Ground state of a quantum graph with one independent loop and nine Dirichlet ends

The wires are AB, AC, AD, BE, CD, DG, EF, FI, GH, HK, IJ, KL, LM, BO, CO, EO, FO, GO, HO, IO, KO, LO of length 1. On each, the Hamiltonian is −d²/dx². At an end marked O, ψ = 0. At the vertices A to M, ψ is continuous and its outgoing slopes add up to zero. Bound the lowest level λ₁.

Bounds are rounded outwards (lower ones down, upper ones up), and the tabulated energies are rounded up. Gaps come from the printed bounds.

The total length is 22, and cutting IJ or LM would isolate a part from O, so rearrangement onto an interval with one free end gives λ₁ ≥ π²/1936 ≥ 0.00509.

The torsion function w solves −w″ = 1. Its vertex values, named after the vertices, obey Σ(own − neighbour's)/ℓ = Σℓ/2, summed over a vertex's wires, of lengths ℓ:

6A − 2B − 2C − 2D = 3
−2A + 6B − 2E = 3
−2A + 6C − 2D = 3
−2A − 2C + 6D − 2G = 3
−2B + 6E − 2F = 3
−2E + 6F − 2I = 3
−2D + 6G − 2H = 3
−2G + 6H − 2K = 3
−2F + 6I − 2J = 3
−2I + 2J = 1
−2H + 6K − 2L = 3
−2K + 6L − 2M = 3
−2L + 2M = 1

So (A, B, C, D, E, F, G, H, I, J, K, L, M) = (600, 412, 497, 600, 345, 332, 412, 345, 360, 457, 332, 360, 457)/194.

wire | ℓ | w, with x from the first end | maximum | ∫w | ∫w²
AB | 1 | 300/97 − 91x/194 − x²/2 | 3.093 at A | 2.692 | 7.324
AC | 1 | 300/97 − 3x/97 − x²/2 | 3.093 at A | 2.911 | 8.497
AD | 1 | 300/97 + x/2 − x²/2 | 3.218 at x = 1/2 | 3.176 | 10.089
BE | 1 | 206/97 + 15x/97 − x²/2 | 2.136 at x = 15/97 | 2.034 | 4.150
CD | 1 | 497/194 + 100x/97 − x²/2 | 3.093 at D | 2.911 | 8.497
DG | 1 | 300/97 − 91x/194 − x²/2 | 3.093 at D | 2.692 | 7.324
EF | 1 | 345/194 + 42x/97 − x²/2 | 1.872 at x = 42/97 | 1.828 | 3.344
FI | 1 | 166/97 + 125x/194 − x²/2 | 1.919 at x = 125/194 | 1.867 | 3.488
GH | 1 | 206/97 + 15x/97 − x²/2 | 2.136 at x = 15/97 | 2.034 | 4.150
HK | 1 | 345/194 + 42x/97 − x²/2 | 1.872 at x = 42/97 | 1.828 | 3.344
IJ | 1 | 180/97 + x − x²/2 | 2.356 at J | 2.189 | 4.814
KL | 1 | 166/97 + 125x/194 − x²/2 | 1.919 at x = 125/194 | 1.867 | 3.488
LM | 1 | 180/97 + x − x²/2 | 2.356 at M | 2.189 | 4.814
BO | 1 | 206/97 − 315x/194 − x²/2 | 2.124 at B | 1.145 | 1.689
CO | 1 | 497/194 − 200x/97 − x²/2 | 2.562 at C | 1.364 | 2.410
EO | 1 | 345/194 − 124x/97 − x²/2 | 1.778 at E | 0.973 | 1.211
FO | 1 | 166/97 − 235x/194 − x²/2 | 1.711 at F | 0.939 | 1.127
GO | 1 | 206/97 − 315x/194 − x²/2 | 2.124 at G | 1.145 | 1.689
HO | 1 | 345/194 − 124x/97 − x²/2 | 1.778 at H | 0.973 | 1.211
IO | 1 | 180/97 − 263x/194 − x²/2 | 1.856 at I | 1.011 | 1.311
KO | 1 | 166/97 − 235x/194 − x²/2 | 1.711 at K | 0.939 | 1.127
LO | 1 | 180/97 − 263x/194 − x²/2 | 1.856 at L | 1.011 | 1.311

For a positive function, the least value of −w″/w is a lower bound (Barta), so λ₁ ≥ 1/max w ≥ 0.3107. As a trial state, w gives λ₁ ≤ ∫w/∫w² ≈ 39.72/86.41, at most 0.4597.

Grounding one more vertex (ψ = 0 there) gives a lowest level of at most λ₂. The new torsion function peaks at 2.303 for A, 2.437 for B, 2.309 for C, 2.303 for D, 2.929 for E, 3.108 for F, 2.437 for G, 2.929 for H, 3.172 for I, 3.195 for J, 3.108 for K, 3.172 for L and 3.195 for M. With A grounded it has B = 16/17, C = 433/466, D = 300/233, E = 45/34, F = 26/17, G = 334/233, H = 705/466, I = 30/17, J = 77/34, K = 374/233, L = 420/233, M = 1073/466 and peaks at M, so Barta gives λ₂ ≥ 0.434.

With more digits, the energy of w is 39.7174/86.4077 ≈ 0.45965, and its variance is 22/86.4077 − 0.45965² ≈ 0.04333. Temple's inequality needs λ₂ above that energy, so 0.434 is of no use with w. Each further step solves −v″ = w and replaces w by v. The table gives its energy and variance, and Temple's bound both with λ₂ ≥ 0.434 and with λ₂ ≥ 0.626, which an exact count of levels proves.

step | upper | variance | lower, with 0.434 | with 0.626 | smaller gap/upper | time so far
1 | 0.4597 | 0.04333 | no bound | 0.1991 | 57% | <1 ms
2 | 0.4356 | 0.00355 | no bound | 0.4169 | 4.3% | 3 ms
3 | 0.427413 | 0.001357 | 0.2214 | 0.4205 | 1.6% | 7 ms
4 | 0.42405 | 0.00056 | 0.3677 | 0.4212 | 0.67% | 10 ms

With the bound on λ₂ at 1.48 times the last energy, this converges slowly. On a wire of length ℓ, a solution of energy k² is fixed by its end values, which allows an exact count. The number of levels below k² is Σ⌊kℓ/π⌋ plus the number of negative Gaussian pivots of the vertex matrix with diagonal Σ cot kℓ and off-diagonals −1/sin kℓ.

Here every kℓ is below π, so only the pivots count.

k | pivots, A to M | count
0.6493 | 3.95, 3.26, 3.11, 1.12, 2.72, 2.94, 1.07, 1.39, 2.75, 0.323, 1.47, 2.09, 0.0071 | 0
0.6494 | 3.95, 3.26, 3.11, 1.12, 2.71, 2.94, 1.06, 1.38, 2.75, 0.321, 1.44, 2.06, −0.013 | 1

The count alone gives 0.42159 ≤ λ₁ ≤ 0.42173.